9 repelling beads joined by 11 springs

Classical beads a to i move in three dimensions. Each of the springs ab, ag, ah, bc, bd, de, ef, ei, fg, fh, gh has the energy r²/2, and each of the 36 pairs of beads adds 1/r³, r being their distance. Springs can cross. Enclose the lowest energy E₀.

Bounds are rounded outwards (lower ones down, upper ones up), the best c down, and energies in other dimensions up. Gaps come from the printed bounds.

For any w > 0, 1/r³ ≥ m(w) − wr²/2 with m = (5/2)(w/3)^(3/5), and equality at w = 3/r⁵. Giving each pair a weight w leaves Σ m(w) plus a quadratic form in the positions, with the matrix Ω = L − L(w), where L is the springs' graph Laplacian and L(w) that of the weights. So Ω ⪰ 0 proves E₀ ≥ Σ m(w).

Equal weights. The degrees are 3, 3, 1, 2, 3, 3, 3, 3, 1, and det(λ − L) = λ(λ − 4)(λ³ − 7λ² + 13λ − 5)(λ⁴ − 11λ³ + 39λ² − 49λ + 18). Its lowest nonzero root, 0.5188, must cover the eigenvalue 9w of L(w), so w = 0.05764 (rounded down) and E₀ ≥ 8.40.

Paths. There are 11, 12, 10, 3 pairs at graph distances D = 1, 2, 3, 4. Try w = c/D⁵. By Cauchy–Schwarz a pair's r² is at most D times the sum of r² along a shortest path, so it loads each spring there by c/D⁴, shared equally among such paths. The loads, divided by c, are
ab ef: 1 + 4/16 + 4/81 + 1/256 = 1.3033
bd de: 1 + 3/16 + (11/3)/81 + (5/3)/256 = 1.2393
bc ei: 1 + 2/16 + 3/81 + 2/256 = 1.1698
ag ah fg fh: 1 + (3/2)/16 + (13/6)/81 + (2/3)/256 = 1.1231
gh: 1
Loads up to 1 keep Ω ⪰ 0, so c ≈ 0.7673. The unrounded c gives m ≈ 1.10317, 0.13790, 0.04086, 0.01724 and E₀ ≥ 14.24. Testing Ω directly allows c = 0.8447, for 15.09.

Free weights. E is convex in the Gram matrix of the beads, so its minimum in 8 dimensions is easy to find, and its unrounded distances give the best w, here rounded down.
pairs | D | r | w | m
ab ef | 1 | 1.363 | 0.638 | 0.9876
ag ah fg fh | 1 | 1.301 | 0.804 | 1.1345
bc ei | 1 | 1.298 | 0.815 | 1.1438
bd de | 1 | 1.344 | 0.683 | 1.0288
gh | 1 | 1.214 | 1.13 | 1.3916
ac fi | 2 | 2.395 | 0.038 | 0.1818
ad df | 2 | 2.156 | 0.0643 | 0.2492
af | 2 | 1.939 | 0.109 | 0.3421
be | 2 | 2.420 | 0.0361 | 0.1763
bg bh eg eh | 2 | 2.383 | 0.039 | 0.1846
cd di | 2 | 2.354 | 0.0415 | 0.1916
ae bf | 3 | 2.560 | 0.0273 | 0.1491
bi ce | 3 | 3.616 | 0.00485 | 0.0529
cg ch gi hi | 3 | 3.541 | 0.00538 | 0.0563
dg dh | 3 | 2.618 | 0.0244 | 0.1393
ai cf | 4 | 3.856 | 0.00352 | 0.0436
ci | 4 | 4.707 | 0.00129 | 0.0239
Ω has the diagonal 0.512, 0.718, 0.085, 0.374, 0.718, 0.512, 0.149, 0.149, 0.085, and exact elimination finds only the positive pivots 0.512, 0.462, 0.03, 0.09, 0.05, 0.05, 0.01, 0.0004. So E₀ ≥ 15.770. Weights of 14 digits (<0.01 s) give 15.783589, and with the best of 150 descents in 3D,
15.783589 ≤ E₀ ≤ 15.783590.

Relative to the upper bound, the gap is 47% with equal weights, 9.8% with paths, 4.4% with the best c and under 0.0001% with free weights. The relaxed optimum spans 3 dimensions (numerically), with Σx² = 15.9, 9.84, 0.736 along its principal axes. The best energies found in 1D (28.4141) and in 2D (16.3011) obey the same bound.